Bottom of the lowest band, from local energies, in an orthorhombic lattice with space group Pccn

A particle in the infinite continuum has H = −∇² + V, where

V = 0.6 C₁ − 0.5 C₂ + 0.6 C₃
C₁ = sin x sin y
C₂ = cos x cos y cos z
C₃ = sin 2x cos y sin z

The coordinates are the phases bᵢ·r of the cell's reciprocal basis, so ∇² = ∂x² + 1.5∂y² + 2∂z², with energies in units of ħ²b₁²/2m. Reciprocal vectors G = (h, j, l) have integer entries, and |G|² = h² + 1.5j² + 2l². Bound the least energy E₀, which is measured from V's mean.

Bounds are rounded outwards (lower ones down, upper ones up). Percentages come from the printed numbers.

Term by term V ≥ −(0.6×1 + 0.5×1 + 0.6×1) = −1.7, and subdividing the cell proves V ≥ v = −0.817. To improve on E₀ ≥ −0.817, write H = (∇ + ∇S)†·(∇ + ∇S) + ε, with S real and periodic. Here ε = V + ∇²S − |∇S|² is the local energy of exp(−S). The first term is nonnegative and annihilates exp(−S), so min ε ≤ E₀ ≤ max ε (Barta).

Build S from C₁, C₂ and C₃. Each symmetrized wave C below has −∇²C = tC, so its coefficient in ∇Cᵢ·∇Cⱼ is that in CᵢCⱼ times (tᵢ + tⱼ − t)/2.

wave | t | size at most
C₁ | 2.5 | 1
C₂ | 4.5 | 1
C₃ | 7.5 | 1
C₄ = cos 2x | 4 | 1
C₅ = cos 2y | 6 | 1
C₆ = cos 2z | 8 | 1
C₇ = cos x sin 2y sin z | 9 | 1
C₈ = sin x sin 2z | 9 | 1
C₉ = cos 2x cos 2y | 10 | 1
C₁₀ = sin 2x sin 2y cos z | 12 | 1
C₁₁ = cos 2x cos 2z | 12 | 1
C₁₂ = cos 2y cos 2z | 14 | 1
C₁₃ = sin x cos 2y sin 2z | 15 | 1
C₁₄ = cos 4x | 16 | 1
C₁₅ = cos 3x sin 2y sin z | 17 | 1
C₁₆ = sin 3x sin 2z | 17 | 1
C₁₇ = cos 2x cos 2y cos 2z | 18 | 1
C₁₈ = cos 4x cos 2y | 22 | 1
C₁₉ = sin 3x cos 2y sin 2z | 23 | 1
C₂₀ = cos 4x cos 2z | 24 | 1
C₂₁ = cos 4x cos 2y cos 2z | 30 | 1

C₁² = 1/4 − (1/4) C₄ − (1/4) C₅ + (1/4) C₉, so |∇C₁|² = 5/8 − (1/8) C₄ + (1/8) C₅ − (5/8) C₉
C₁C₂ = (1/4) C₁₀, so ∇C₁·∇C₂ = −(5/8) C₁₀
C₁C₃ = (1/4) C₇ − (1/4) C₁₅, so ∇C₁·∇C₃ = (1/8) C₇ + (7/8) C₁₅
C₂² = 1/8 + (1/8) C₄ + (1/8) C₅ + (1/8) C₆ + (1/8) C₉ + (1/8) C₁₁ + (1/8) C₁₂ + (1/8) C₁₇, so |∇C₂|² = 9/16 + (5/16) C₄ + (3/16) C₅ + (1/16) C₆ − (1/16) C₉ − (3/16) C₁₁ − (5/16) C₁₂ − (9/16) C₁₇
C₂C₃ = (1/8) C₈ + (1/8) C₁₃ + (1/8) C₁₆ + (1/8) C₁₉, so ∇C₂·∇C₃ = (3/16) C₈ − (3/16) C₁₃ − (5/16) C₁₆ − (11/16) C₁₉
C₃² = 1/8 + (1/8) C₅ − (1/8) C₆ − (1/8) C₁₂ − (1/8) C₁₄ − (1/8) C₁₈ + (1/8) C₂₀ + (1/8) C₂₁, so |∇C₃|² = 15/16 + (9/16) C₅ − (7/16) C₆ − (1/16) C₁₂ + (1/16) C₁₄ + (7/16) C₁₈ − (9/16) C₂₀ − (15/16) C₂₁

For S = s₁C₁ + s₂C₂ + s₃C₃, ε has mean −0.625 s₁² − 0.5625 s₂² − 0.9375 s₃², and its terms include C₁ times 0.6 − 2.5 s₁, C₂ times −0.5 − 4.5 s₂ and C₃ times 0.6 − 7.5 s₃.

The coefficients 0.24, −1/9 and 0.08 would make ∇²S cancel V. Tuned for a term-by-term estimate, S = 0.24 C₁ − 0.11 C₂ + 0.08 C₃ gives
ε = −0.04880625 − 0.005 C₂ + 0.00341875 C₄ − 0.01306875 C₅ + 0.00204375 C₆ − 0.0048 C₇ + 0.0033 C₈ + 0.03675625 C₉ − 0.033 C₁₀ + 0.00226875 C₁₁ + 0.00418125 C₁₂ − 0.0033 C₁₃ − 0.0004 C₁₄ − 0.0336 C₁₅ − 0.0055 C₁₆ + 0.00680625 C₁₇ − 0.0028 C₁₈ − 0.0121 C₁₉ + 0.0036 C₂₀ + 0.006 C₂₁.
The waves add up to at most 0.18195 in size, so E₀ ≥ −0.2308.

Tuned for the true minimum, S = 0.22 C₁ − 0.093 C₂ + 0.079 C₃ gives
ε = −0.040966 + 0.05 C₁ − 0.0815 C₂ + 0.0075 C₃ + 0.0033471875 C₄ − 0.01118225 C₅ + 0.002189875 C₆ − 0.004345 C₇ + 0.002755125 C₈ + 0.0307905625 C₉ − 0.025575 C₁₀ + 0.0016216875 C₁₁ + 0.003092875 C₁₂ − 0.002755125 C₁₃ − 0.0003900625 C₁₄ − 0.030415 C₁₅ − 0.004591875 C₁₆ + 0.0048650625 C₁₇ − 0.0027304375 C₁₈ − 0.010102125 C₁₉ + 0.0035105625 C₂₀ + 0.0058509375 C₂₁.
At (π/2, 0, π/2), ε ≈ −0.0976, and subdivision proves −0.1129 ≤ ε ≤ 0.082 everywhere.

Since min ε is concave in S, it can be maximized numerically, and then proved by subdivision. The listed waves join S in order of their terms' sizes in the last ε above. The shortfall is measured from the upper end of −0.048419 ≤ E₀ ≤ −0.048418, which Ritz's method and a Schur complement give in 481 fully symmetric functions (the ground state is positive, so it has that symmetry).

waves in S | rounded coefficients of C₁, C₂, C₃ | E₀ ≥ | relative shortfall | time
C₁, C₂ and C₃ | 0.22, −0.093, 0.079 | −0.1122 | 132% | 0.5 s
+ C₉, C₁₅ | 0.23, −0.11, 0.079 | −0.0833 | 72% | 0.3 s
+ C₅, C₁₀, C₁₉ | 0.24, −0.11, 0.079 | −0.0671 | 39% | 0.7 s
+ C₇, C₁₆, C₁₇, C₂₀, C₂₁ | 0.24, −0.11, 0.080 | −0.0587 | 21% | 4.5 s
+ C₄, C₆, C₈, C₁₁, C₁₂, C₁₃, C₁₄, C₁₈ | 0.24, −0.11, 0.080 | −0.0517 | 6.8% | 0.7 s
+ 21 more from the previous row's ε | 0.24, −0.11, 0.080 | −0.04885 | 0.89% | 1.4 s

The dual of the first row minimizes the energy over densities subject only to the uncertainty relation ⟨−∇²⟩ ≥ (25/16) ⟨C₁⟩²/⟨5/8 − (1/8) C₄ + (1/8) C₅ − (5/8) C₉⟩ and those for other mixtures of C₁, C₂ and C₃. These means are uncertified:

mean of | relaxed density | ground state
C₁ | −0.24 | −0.12
C₂ | 0.040 | 0.027
C₃ | −0.072 | −0.020
−∇² | 0.094 | 0.047

Second-order perturbation theory gives −0.6²×(1/4)/2.5 − 0.5²×(1/8)/4.5 − 0.6²×(1/8)/7.5 ≈ −0.04894, which is provably too low, by about 1.1% of |E₀|.